Delsarte–Yudin bounds for 70 pure states on ℂP⁴ with the frame potential (1 − r²)⁶

N = 70 pure states of a system with 5 levels act as classical particles. Unit vectors x and y have the distance r = √(1 − |⟨x,y⟩|²). The energy E sums (1 − r²)⁶ over all 2415 pairs, and E₀ is its minimum.

Bounds are rounded outwards (lower ones down, upper ones up). Gaps come from the printed bounds.

With t = |⟨x,y⟩|², a pair has f(t) = t⁶. The zonal polynomials of ℂP⁴ are P₁ = (5t − 1)/4, P₂ = (21t² − 12t + 1)/10, P₃ = (84t³ − 84t² + 21t − 1)/20, P₄ = (330t⁴ − 480t³ + 216t² − 32t + 1)/35, … By the addition theorem, each structure factor S_k = 1 + (1/35) Σ_pairs P_k(t) is a sum of squares. For h = Σ c_k P_k,
E = 2450 c₀ − 35 h(1) + Σ_pairs (f − h) + 35 Σ_(k≥1) c_k S_k,
so E₀ ≥ 2450 c₀ − 35 h(1) if h ≤ f and c₁, c₂, … ≥ 0.

Where should h touch f? The uniform moments are ⟨t^j⟩ = 1/5, 1/15, 1/35, … If S₁ to S_m vanished, a particle's 69 partners would have Σ t^j = 70⟨t^j⟩ − 1 = 13, 11/3, 1, … up to j = m. Rule m, the Gauss or Radau quadrature for these sums, puts w partners at each root t of a polynomial. As f's derivatives are nonnegative, its Hermite interpolant there is an h ≤ f. Each has c_k ≥ 0, and proves E₀ ≥ 35 Σ w f. The last column is the rule's own 1 + Σ w P_(m+1)(t), which no real configuration can make negative. All entries are calculated from the unrounded t and w.
m | polynomial | t (w) | f(t) | lower bound | S_(m+1)
1 | 69t − 13 | 0.188 (69) | 4.473×10⁻⁵ | 0.10 | −2.6
2 | t(39t − 11) | 0 (22.91), 11/39 (46.09) | 0, 0.0005035 | 0.812 | 0.14
At m = 3, 189t² − 48t − 1 has a root outside (0, 1). Rule 2 has S₄ = 2.3, S₅ = 0.22, S₆ = 1.2, S₇ = 0.98, S₈ = 1.1, and nothing negative up to k = 14, so by duality those degrees add nothing.

For an explicit h of degree 2, round the nodes to 0, 0.3, 0.3 (doubled where h is tangent). Calculated unrounded and shown to 6 decimals, f's divided differences are
order 0: 0, 0.000729, 0.000729
order 1: 0.00243, 0.01458
order 2: 0.0405
h = 0.00243t + 0.0405t(t − 0.3)
= −0.00972t + 0.0405t²
= 0.000756 + 0.010738 P₁ + 0.019286 P₂.
Here f − h = t(t − 0.3)² f⁽³⁾(ξ)/6 ≥ 0, h(1) = 0.03078 and E₀ ≥ 0.77.

The best of 1000 numerical descents has, numerically, 8 kinds of site, with t from 0 to 0.383. Its verified energy gives 0.812 ≤ E₀ ≤ 1.116. Relative to the upper bound, the gap is 91% at degree 1 and 27% at 2.

Of the remaining gap of 0.304, Σ (f − h) supplies 81.7% (all shares are uncertified, and from unrounded values). Here the trial's pairs are assigned to the relaxed optimum's nearest shell in t:
r | partners, relaxed | partners, trial | share of gap
0.847 | 46.1 | 43 | 50.3%
1.000 | 22.9 | 26 | 31.4%
The S_k supply 18.3%. Forbidding P_k at degree 2 adds the last column to the relative gap. A 0 means zero within the solvers' tolerance.
k | c_k | relaxed S_k | trial S_k | share of gap | loss
1 | 0.00875 | 0 | 0.00055 | 0.1% | 73%
2 | 0.0151 | 0 | 0.10 | 18.2% | 63%

No slack term can exceed the gap, so a ground state has every r ≥ 0.41 (by interval bounds on the last f − h; the trial's least is 0.785).